Josephson array at offset charge 1/5 on the rectangular lattice: moment bootstrap

On the infinite rectangular lattice, each site has a phase θ and an integer charge n = −i∂/∂θ. A site has 2 horizontal bonds and 2 vertical bonds. With ν = n − 1/5 and θ_ij = θ_i − θ_j,
H = ½ Σ ν_i² − 0.1 Σ_horizontal cos θ_ij − 0.05 Σ_vertical cos θ_ij.
Bound the ground-state energy per site, e.

Bounds and proved ranges are rounded outwards (lower ends down, upper ends up). Gaps come from the rounded bounds.

A first lower bound is an uncertainty relation. Let C + iS = 0.1 Σ_horizontal exp i(θ − θ_j) + 0.05 Σ_vertical exp i(θ − θ_j) around a site, so that C² + S² ≤ 0.09. For A = ν − i(0.8)S, A†A ≥ 0 reads ν² ≥ 0.8C − 0.64S². A site's energy is at least ½ν² − ½C ≥ 0.32C² − 0.1C − 0.0288, so e ≥ −0.037. Using instead ν² ≥ 0.04 and C ≤ 0.3 gives −0.13.

Trial states give the upper bounds 0.02 from mean-field theory, which has n = 0; 0.01626 from a product of clusters of 4 sites. A pair gas starts from n = 0 everywhere, with energy 0.02. Exciting a bond to the normalized first-order correction to its two sites costs Δ = 1, with matrix element τ = 0.05√2 and 0.03536 on horizontal and vertical bonds. Let ψ be the square root of a distribution that excites disjoint bonds with weight y² each, y = 0.069 and 0.035. As ψ ≥ 0 and no off-diagonal element of H is positive, other hops can be dropped, and a bond that is excited with probability w adds at most w(Δ − 2τ/y). The monomer–dimer recursion gives w ≥ 0.004671 and 0.001197. With 1 and 1 bonds per site that adds at most −0.00612, so e ≤ 0.01388.

The bootstrap works with the moments of a large periodic lattice's ground state, which stays a ground state when averaged over the space group, complex conjugation and the global phase. Let 1 be a neighbour of site 0 across a horizontal bond and 2 be a neighbour across a vertical bond, with a prime for another such neighbour, and average over the choices. Products are Weyl-ordered. Then
e = ½⟨ν²⟩ − 0.1⟨cos(θ₀ − θ₁)⟩ − 0.05⟨cos(θ₀ − θ₂)⟩.
Minimizing this under constraints that the ground state obeys gives a lower bound. For any operators O, the matrix ⟨O†O′⟩ is positive (positivity), and ⟨[H, O]⟩ = 0 (stationarity). As no O can lower the energy, the matrix G(O, O′) = ½⟨O†[H, O′] + O′†[H, O]⟩ is positive too (stability). For example,
⟨[H, ν₀ exp i(θ₀ − θ₁)]⟩ = −0.05 − 0.05⟨cos(θ₁ − θ₁′)⟩ − 0.05⟨cos(θ₁ − θ₂)⟩ − ⟨ν₀ν₁ cos(θ₀ − θ₁)⟩ + ⟨ν₀² cos(θ₀ − θ₁)⟩ + 0.05⟨cos(2θ₀ − 2θ₁)⟩ + 0.05⟨cos(2θ₀ − θ₁ − θ₁′)⟩ + 0.05⟨cos(2θ₀ − θ₁ − θ₂)⟩ = 0
⟨[H, ν₀ exp i(θ₀ − θ₂)]⟩ = −0.025 − 0.1⟨cos(θ₁ − θ₂)⟩ − 0.025⟨cos(θ₂ − θ₂′)⟩ − ⟨ν₀ν₂ cos(θ₀ − θ₂)⟩ + ⟨ν₀² cos(θ₀ − θ₂)⟩ + 0.025⟨cos(2θ₀ − 2θ₂)⟩ + 0.1⟨cos(2θ₀ − θ₁ − θ₂)⟩ + 0.025⟨cos(2θ₀ − θ₂ − θ₂′)⟩ = 0
G(exp(iθ), exp(iθ)) = 1/2 + ⟨ν⟩
G(exp(−iθ), exp(−iθ)) = 1/2 − ⟨ν⟩
G(exp i(θ₀ − θ₁), exp i(θ₀ − θ₁)) = 1

The first rung is positivity for the operators 1, ν₀, and ν_j and exp ±iθ_0j for the 4 neighbours j of site 0. Later rungs add stationarity and stability, which grow with the moments in use, and these groups of operators (not counting any that the first rung has):
phases (25 operators): exp iθ within three steps
far (32 operators): ν and exp iθ_ij on bonds with an end within one step
two-step (28 operators): exp iθ_ik for two-step paths ijk that contain site 0
doubles (44 operators): exp 2iθ_ij on bonds at site 0, and exp ±i(θ_ji + θ_jk) for paths ijk that contain site 0
kicks (52 operators): exp iθ_i times 1, ν_i, ν_j or exp iθ_ij, and adjoints, on the same bonds
currents (16 operators): ν_i exp ±iθ_ij there
integers: ⟨O†N(N − 1)O′⟩ is positive for phase factors O, as N = n₀ or n₀ + n_j is a whole number
Each dual certificate is checked in interval arithmetic. Its residual is controlled by a priori bounds from ⟨ν²⟩ ≤ 0.35, which holds because e is at most the energy of n = 0.

Each row keeps the earlier constraints. Where there was a choice, the first column shows the gap that each candidate would leave, and the best was taken. Gaps to 0.01388 are relative to the best trial state's gain over the state n = 0, which is 0.02 − 0.01388 = 0.00612.
gap if added | added | moments | largest matrix | e ≥ | gap | seconds (other candidates excluded)
– | first rung | 23 | 14 | −0.02543 | 642% | 0.02
phases 642%, far 604%, two-step 496%, doubles 474%, kicks 378%, currents 380%, integers 353%, stationarity 642%, stability 642% | integers | 111 | 14 | −0.00773 | 353% | 0.04
phases 307%, far 326%, two-step 158%, doubles 232%, kicks 62%, currents 58%, stationarity 313%, stability 352% | currents | 121 | 30 | 0.01030 | 58% | 0.06
phases 58%, far 50%, two-step 31%, doubles 41%, kicks 56%, stationarity 55%, stability 58% | two-step | 403 | 58 | 0.01198 | 31% | 0.2
phases 31%, far 30%, doubles 19%, kicks 31%, stationarity 27%, stability 31% | doubles | 665 | 102 | 0.01269 | 19% | 0.6
phases 19%, far 18%, kicks 19%, stationarity 17%, stability 19% | stationarity | 665 | 102 | 0.01287 | 17% | 0.8
phases 17%, far 16%, kicks 17%, stability 17% | far | 912 | 134 | 0.01291 | 16% | 1
phases 16%, kicks 16%, stability 16% | phases | 925 | 134 | 0.01291 | 16% | 1
kicks 16%, stability 16% | kicks | 954 | 134 | 0.01291 | 16% | 2
– | stability | 1099 | 134 | 0.01291 | 16% | 2
The last rung has 76 stationarity equations. Its gap is 339% without integers, 43% without currents, 31% without two-step, 24% without doubles, 18% without stationarity, 17% without far and still 16% without any one of phases, kicks or stability.

Some optimal moments of the first and last rungs follow. They are uncertified, and quantities at an optimum use their unrounded values. Extremizing a moment on the last rung, with the energy held below the best trial state's, proves a range for it. A dash marks a first-rung moment that isn't in e.
moment | first rung | last rung | proved range
⟨ν⟩ | – | −0.198 | −0.204 to −0.183
⟨ν²⟩ | 0.042 | 0.059 | 0.051 to 0.072
⟨cos(θ₀ − θ₁)⟩ | 0.315 | 0.125 | 0.092 to 0.161
⟨cos(θ₀ − θ₂)⟩ | 0.299 | 0.080 | 0.037 to 0.123
⟨ν₀ν₁⟩ | – | 0.033 | 0.022 to 0.037
⟨cos(2θ₀ − 2θ₁)⟩ | – | −0.001 | −0.009 to 0.016
The bounds leave open whether the mean charge ⟨n⟩ = ⟨ν⟩ + 1/5 is exactly 0. In all, 0.01291 ≤ e ≤ 0.01388. Fitted to the last rung's moments, the operator A ≈ ν₀ + 0.2 − 0.11i Σ_horizontal sin θ_0j − 0.061i Σ_vertical sin θ_0j + 0.0061i Σ_horizontal sin 2θ_0j + 0.0043i Σ_vertical sin 2θ_0j has ⟨A†A⟩ = 0.00088 before rounding, against 0.059 for its first term alone, so its square is a nearly tight constraint.

With integers, currents, two-step, doubles and stationarity added, at other Josephson couplings:
factor | e ≥ | trial state's e | ⟨ν⟩
1/4 | 0.0196066 | 0.0196100 | −0.20002 to −0.19997
1/2 | 0.018391 | 0.018446 | −0.20023 to −0.19949
2 | −0.025 | −0.003 | −0.26 to 0.11
4 | −0.172 | −0.132 | −0.29 to 0.26